Counting the vibrational levels of ²⁰²Hg–⁶⁴Zn

Let ρ = r/(4 Å) > 0 be the scaled separation in ²⁰²Hg–⁶⁴Zn, and u = 1/ρ. Without rotation, in cm⁻¹,

H = −B d²/dρ² + V, B = 0.0217, V = −653u⁶ + 427u⁸ + 11u¹⁰.

B belongs to the reduced mass 48.56 daltons. V was fitted to counterpoise-corrected CCSD(T) energies in a diffuse triple-zeta basis from 3.2 to 10.1 Å (rms error 7% of the depth), so its coefficients are not the true long-range constants. The rounded numbers define H, whose continuum starts at 0.

Bound the number N of negative eigenvalues, and the scattering length of this model. All claims are about this model, not about experiment.

Bounds on the scattering length, and figures marked "at least" or "at most", are rounded outwards (lower ones down, upper ones up).

The substitution ψ(ρ) = ρφ(u) turns ⟨H⟩/B into ∫(φ′² + qφ²)du, where bound states have φ(0) = 0, and

q = V/(Bu⁴) ≈ −30090u² + 19680u⁴ + 506.9u⁶.

The long tail is now a finite well, since q ≥ 0 beyond u ≈ 1.21382. Bargmann's bound is the integral of u|q| over that well, about 16330.78 − 10489.07 − 298.59 = 5543.12, so N ≤ 5543.

The curve Au¹⁰ − Cu⁶ is solvable at zero energy, by u·exp(−√(A/B)u⁴/4) times Laguerre polynomials, and gains a level each time C/√(AB) passes 5, 13, 21, …. It lies under V for A = 11 and C = 653, as 427u² ≥ 0. Then C/√(AB) = 1336.56, so N ≤ 167.

By Sturm's oscillation theorem, N is the number of nodes of the solution of φ″ = qφ that decays into the repulsive wall; it need not vanish at u = 0. Enclose q between staircases and integrate from a point beyond which q ≥ 0. The higher staircase, started with φ = 0, raises H and can only lose nodes. The lower one, started with φ′ = 0, can only gain them. On 8 steps of 0.16, with the phase 0.16√(−q) of each step in units of π:

u | q at most | phase | nodes so far | q at least | phase | nodes so far
1.28 to 1.12 | 5800 | – | 0 | −5800 | 3.88 | 4
1.12 to 0.96 | −5700 | 3.85 | 4 | −10700 | 5.27 | 9
0.96 to 0.8 | −10600 | 5.24 | 9 | −11300 | 5.41 | 15
0.8 to 0.64 | −8900 | 4.80 | 14 | −11100 | 5.37 | 20
0.64 to 0.48 | −5800 | 3.88 | 18 | −9000 | 4.83 | 25
0.48 to 0.32 | −2800 | 2.69 | 20 | −5900 | 3.91 | 29
0.32 to 0.16 | −700 | 1.35 | 22 | −2900 | 2.74 | 31
0.16 to 0 | 0 | – | 22 | −800 | 1.44 | 33

These staircases give 22 ≤ N ≤ 33. Once the two counts agree, no level crosses zero between the staircases, and the scattering length −4φ′(0)/φ(0) Å lies between theirs. Starting from u = 1.4:

steps | N | scattering length (Å) | time
16 | 24 to 30 | no bound | 20 ms
64 | 26 to 28 | no bound | 90 ms
256 | 27 | [−37, 25] | 10 ms
1024 | 27 | [1, 13] | 50 ms
4096 | 27 | [6.5, 9.3] | 200 ms
16384 | 27 | [7.56, 8.24] | 900 ms
65536 | 27 | [7.81, 7.99] | 3.8 s

So ²⁰²Hg–⁶⁴Zn has exactly 27 vibrational levels in this model. Bargmann's integral is 205 times that, and the solvable curve has 140 too many. The semiclassical count, the integer part of ∫√(−q)du/π + 3/8 = 27.691, is right. Gribakin and Flambaum's estimate of the length is 25.1821(1 − tan 27.1905940π) = 7.99958 Å, which is too high by at least 0.0095 Å. Some other isotopes, with 65536 steps:

pair | B | semiclassical | N | scattering length (Å)
²⁰⁰Hg–⁶⁶Zn | 0.02125 | 27.98 | 27 | [−368, −341]
²⁰²Hg–⁶⁶Zn | 0.0212 | 28.01 | 28 | [697, 787]
¹⁹⁹Hg–⁶⁸Zn | 0.02081 | 28.27 | 28 | [47.91, 48.12]
²⁰²Hg–⁶⁸Zn | 0.02073 | 28.32 | 28 | [41.23, 41.39]

Gaps and ratios use the printed bounds unless stated. Intermediate decimals and uncertified values are each rounded from full precision.